The spectral gap from a supersymmetric partner

(a) On the line let W = x³/2 − x/2 − 1/2 and H₋ = −d²/dx² + W² − W′. Bound the gap Δ above its ground state.
(b) As in (a), with W = x³/2 − x/2 − 1.
(c) As in (a), with W = x³/2 − x/2 − 3.

Bounds are rounded outwards (lower ones down, upper ones up). Percentages come from the rounded numbers as printed.

(a) With Q = d/dx + W, H₋ = Q†Q annihilates the normalizable exp(−∫W). QQ† has the same spectrum without that zero, so Δ is the lowest level of H = QQ† = −d²/dx² + V, with V = W² + W′. Here V = x⁶/4 − x⁴/2 − x³/2 + 7x²/4 + x/2 − 1/4.

The Bakry–Émery bound Δ ≥ inf 2W′ says nothing, as 2W′ = 3x² − 1 gets down to about −1.0.

For real w(x), integrating ‖ψ′ + wψ‖² by parts gives H = A†A + U, with A = d/dx + w and U = V + w′ − w². As A†A ≥ 0, Δ ≥ inf U, and a number lies under U if the difference can be written with no negative term.

With w = ax, U = x⁶/4 − x⁴/2 − x³/2 + (7/4 − a²)x² + x/2 + a − 1/4, and inf U is largest near a = 1.20. For w = 7x/6,
  w′ = 7/6 and w² = 49x²/36
  U = x⁶/4 − x⁴/2 − x³/2 + 7x²/18 + x/2 + 11/12
  U − 301/384 = (x + 1/2)²[(1/4)(x² − x/2 − 13/12)² + (1/6)(x − 19/16)² + 13/4608] + 35x²/576 ≥ 0
so Δ ≥ 301/384 > 0.783.

With w = bx² + ax, U = x⁶/4 − (b² + 1/2)x⁴ − (2ab + 1/2)x³ + (7/4 − a²)x² + (2b + 1/2)x + a − 1/4, and inf U is largest near a = 1.18 and b = −0.195. For w = 7x/6 − 13x²/60,
  w′ = 7/6 − 13x/30 and w² = 169x⁴/3600 − 91x³/180 + 49x²/36
  U = x⁶/4 − 1969x⁴/3600 + x³/180 + 7x²/18 + x/15 + 11/12
  U − 9/10 = (1/15)(x + 1/2)² + (1/4)x²(x² − 9/8)² + (7/450)x²(x + 5/28)² + 143x²/26880 ≥ 0
so Δ ≥ 9/10 = 0.9.

No orthogonality is needed for an upper bound on the partner. Take ψ = φ = e^(−3x²/4), so that ψ′/φ = −3x/2. Averaging over the normalized φ², x is Gaussian with mean 0 and variance 1/3, so ⟨x⟩ = 0, ⟨x²⟩ = 1/3, ⟨x³⟩ = 0, ⟨x⁴⟩ = 1/3 and ⟨x⁶⟩ = 5/9. Then
  kinetic = ⟨9x²/4⟩ = 3/4
  potential = ⟨x⁶/4 − x⁴/2 − x³/2 + 7x²/4 + x/2 − 1/4⟩ = 5/36 − 1/6 + 7/12 − 1/4 = 11/36
and Δ ≤ 3/4 + 11/36 = 19/18 < 1.056.

So 0.900 ≤ Δ ≤ 1.056, a gap of 15% of Δ itself. Numerically (uncertified) Δ ≈ 1.0370. On the same scale the lower bounds 0.783 and 0.900 miss it by 24% and 13%, and the upper by 1.8%.

(b) Here V = x⁶/4 − x⁴/2 − x³ + 7x²/4 + x + 1/2.

The Bakry–Émery bound Δ ≥ inf 2W′ says nothing, as 2W′ = 3x² − 1 gets down to about −1.0.

With w = ax, U = x⁶/4 − x⁴/2 − x³ + (7/4 − a²)x² + x + a + 1/2, and inf U is largest near a = 1.08. For w = 13x/12,
  w′ = 13/12 and w² = 169x²/144
  U = x⁶/4 − x⁴/2 − x³ + 83x²/144 + x + 19/12
  U − 5/4 = x⁶/4 − x⁴/2 − x³ + 83x²/144 + x + 1/3 = (x + 1/2)²[(1/4)(x² − x/2 − 7/5)² + (13/40)(x − 3/2)² + 3187/415200] + (5041/99648)(x − 51/71)² ≥ 0
so Δ ≥ 5/4 = 1.25.

With w = bx² + ax, U = x⁶/4 − (b² + 1/2)x⁴ − (2ab + 1)x³ + (7/4 − a²)x² + (2b + 1)x + a + 1/2, and inf U is largest near a = 1.13 and b = −0.390. For w = 9x/8 − 3x²/8,
  w′ = 9/8 − 3x/4 and w² = 9x⁴/64 − 27x³/32 + 81x²/64
  U = x⁶/4 − 41x⁴/64 − 5x³/32 + 31x²/64 + x/4 + 13/8
  U − 19/12 = (x + 1/4)²[(x − 5/4)²[(1/4)(x + 1)² + 49/4160] + (1/260)(x + 45/16)²] + (1/128)(x + 43/32)² + 37/393216 ≥ 0
so Δ ≥ 19/12 > 1.583.

Take ψ = φ = e^(−3x²/4), so that ψ′/φ = −3x/2. Averaging over the normalized φ², x is Gaussian with mean 0 and variance 1/3, so ⟨x⟩ = 0, ⟨x²⟩ = 1/3, ⟨x³⟩ = 0, ⟨x⁴⟩ = 1/3 and ⟨x⁶⟩ = 5/9. Then
  kinetic = ⟨9x²/4⟩ = 3/4
  potential = ⟨x⁶/4 − x⁴/2 − x³ + 7x²/4 + x + 1/2⟩ = 5/36 − 1/6 + 7/12 + 1/2 = 19/18
and Δ ≤ 3/4 + 19/18 = 65/36 < 1.806.

So 1.583 ≤ Δ ≤ 1.806, a gap of 13% of Δ itself. Numerically (uncertified) Δ ≈ 1.7709. On the same scale the lower bounds 1.250 and 1.583 miss it by 29% and 11%, and the upper by 2.0%.

(c) Here V = x⁶/4 − x⁴/2 − 3x³ + 7x²/4 + 3x + 17/2.

The Bakry–Émery bound Δ ≥ inf 2W′ says nothing, as 2W′ = 3x² − 1 gets down to about −1.0.

With w = bx³ + ax, U = (1/4 − b²)x⁶ − (2ab + 1/2)x⁴ − 3x³ + (−a² + 3b + 7/4)x² + 3x + a + 17/2, and inf U is largest near a = −0.679 and b = 0.308. For w = x³/4 − 3x/4,
  w′ = 3x²/4 − 3/4 and w² = x⁶/16 − 3x⁴/8 + 9x²/16
  U = 3x⁶/16 − x⁴/8 − 3x³ + 31x²/16 + 3x + 31/4
  U − 55/8 = 3x⁶/16 − x⁴/8 − 3x³ + 31x²/16 + 3x + 7/8 = (x − 11/6)²[(x + 1/3)²[(3/16)(x + 3/2)² + 67/96] + (1/4)(x + 17/24)² + 1/384] + (1/64)(x + 37/72)² + 22225/995328 ≥ 0
so Δ ≥ 55/8 > 6.87.

Take ψ = φ = e^(−x²), so that ψ′/φ = −2x. Averaging over the normalized φ², x is Gaussian with mean 0 and variance 1/4, so ⟨x⟩ = 0, ⟨x²⟩ = 1/4, ⟨x³⟩ = 0, ⟨x⁴⟩ = 3/16 and ⟨x⁶⟩ = 15/64. Then
  kinetic = ⟨4x²⟩ = 1
  potential = ⟨x⁶/4 − x⁴/2 − 3x³ + 7x²/4 + 3x + 17/2⟩ = 15/256 − 3/32 + 7/16 + 17/2 = 2279/256
and Δ ≤ 1 + 2279/256 = 2535/256 < 9.91.

So 6.87 ≤ Δ ≤ 9.91, a gap of 34% of Δ itself. Numerically (uncertified) Δ ≈ 8.910. On the same scale the lower bound misses it by 23%, and the upper by 11%.